Proving the ground-state spin of a ligand-centred triangle of three spin-1 ions, with an extra electron as the crystal field varies

The cluster has eight orbitals and 11 electrons, with model parameters in eV:
- ions A, B and C: orbitals d₁ and d₂ at ε = −3; U = 3, J = 0.5
- ligand L: orbitals x and y at ε = −6; U = 3, J = 0.6
Each atom has Σ εᵢnᵢ + U Σ nᵢ↑nᵢ↓, plus Kanamori's (U − 5J/2)nᵢnⱼ − 2J Sᵢ·Sⱼ + J(c†ᵢ↑c†ᵢ↓cⱼ↓cⱼ↑ + h.c.) for each pair of its orbitals. The hopping −t Σσ (c†ᵢσ cⱼσ + h.c.) has t = 0.8 for A(d₁)–L(x); t = −0.4 for B(d₁)–L(x) and C(d₁)–L(x); t = 0.69 for B(d₁)–L(y); t = −0.69 for C(d₁)–L(y).

Let H(λ) be this Hamiltonian with λ eV added to the levels of A(d₁), B(d₁) and C(d₁). E(S) is the finite model's lowest energy with 11 electrons and total spin S. Which spin is lowest at each point of 0 ≤ λ ≤ 1.5?

Lower bounds are rounded down, intervals where the spin is proved are rounded inwards, and those that contain a crossing outwards. Percentages come from the printed intervals.

Values on a grid prove nothing in between, but each E is a minimum of functions linear in λ, and so is concave. It therefore lies above the chord through any two lower bounds, between their points, and below the straight line ⟨H(λ)⟩ of any one trial state, whose slope is that state's occupation of the raised orbitals. The lower bounds below come from verified Cholesky factorizations (the numbers of multiplets are 1008 for S = 1/2, 504 for S = 3/2 and 56 for S = 5/2; 2.8 s in all), and the lines from the lowest state at each point, rounded upwards.

λ | E(1/2) ≥ | line above E(1/2) | E(3/2) ≥ | line above E(3/2) | E(5/2) ≥ | line above E(5/2)
0 | −24.2432 | −24.2431 + 3.2592λ | −24.2436 | −24.2435 + 3.2647λ | −24.2780 | −24.2779 + 4.2628λ
0.2 | −23.5945 | −24.2403 + 3.2295λ | −23.5940 | −24.2405 + 3.2327λ | −23.5495 | −24.1892 + 3.1989λ
0.3 | −23.2722 | −24.237 + 3.2164λ | −23.2715 | −24.237 + 3.2189λ | −23.2301 | −24.1866 + 3.1885λ
0.4 | −22.9512 | −24.2328 + 3.2043λ | −22.9502 | −24.2326 + 3.2062λ | −22.9118 | −24.1832 + 3.1788λ
0.5 | −22.6313 | −24.2277 + 3.1931λ | −22.6302 | −24.2273 + 3.1945λ | −22.5944 | −24.1791 + 3.1697λ
0.65 | −22.1535 | −24.219 + 3.1778λ | −22.1522 | −24.2183 + 3.1787λ | −22.1199 | −24.1719 + 3.1573λ
0.8 | −21.6779 | −24.2091 + 3.1642λ | −21.6765 | −24.2081 + 3.1646λ | −21.6471 | −24.1638 + 3.146λ
0.9 | −21.3989 | −23.5539 + 2.3947λ | −21.3605 | −24.2009 + 3.1561λ | −21.3329 | −24.1579 + 3.139λ
1.5 | −20.4416 | −22.5755 + 1.4227λ | −19.9631 | −23.3748 + 2.2746λ | −19.4602 | −24.1185 + 3.1057λ

The lines above E(1/2) from λ = 0.9 and 1.5 meet at λ ≈ 1.00658, at a height of −21.1434. The nearest rival chord, under E(3/2), is at −21.1123 there and clears both ends too, so S = 1/2 on that whole interval. Between λ = 0 and 0.2, the chord under E(3/2) minus the line −24.2779 + 4.2628λ above E(5/2) goes from 0.0343 to −0.16866, which gives S = 5/2 from 0 up to 0.03. Between λ = 0.9 and 1.5, the chord under E(3/2) minus the line −23.5539 + 2.3947λ above E(1/2) goes from 0.03817 to −0.00125, which gives S = 1/2 from 0.9 up to 1.480. The points were chosen one at a time, each near the middle of a stretch that was still open, skipping any where the two lowest E(S) nearly tie numerically at both ends. Using every interval's chords and the lines from its two ends, they decide this much:

point added | proved | share of the range left open
0 and 1.5 | S = 5/2 on (0, 0.02); S = 1/2 on (1.17, 1.5) | 77%
0.5 | S = 5/2 on (0, 0.03); S = 1/2 on (0.48, 0.5) and (1.12, 1.5) | 71%
0.8 | S = 5/2 on (0, 0.03); S = 1/2 on (0.48, 0.56), (0.72, 0.8) and (1.04, 1.5) | 57%
0.2 | S = 5/2 on (0, 0.03); S = 1/2 on (0.18, 0.22), (0.46, 0.56), (0.72, 0.8) and (1.04, 1.5) | 53%
0.9 | S = 5/2 on (0, 0.03); S = 1/2 on (0.18, 0.22), (0.46, 0.56) and (0.72, 1.5) | 37%
0.3 | S = 5/2 on (0, 0.03); S = 1/2 on (0.18, 0.35), (0.43, 0.56) and (0.72, 1.5) | 26%
0.65 | S = 5/2 on (0, 0.03); S = 1/2 on (0.18, 0.35) and (0.43, 1.5) | 15%
0.4 | S = 5/2 on (0, 0.03); S = 1/2 on (0.18, 1.5) | 10%

The sextet and the doublet cross somewhere in 0.03 ≤ λ ≤ 0.18.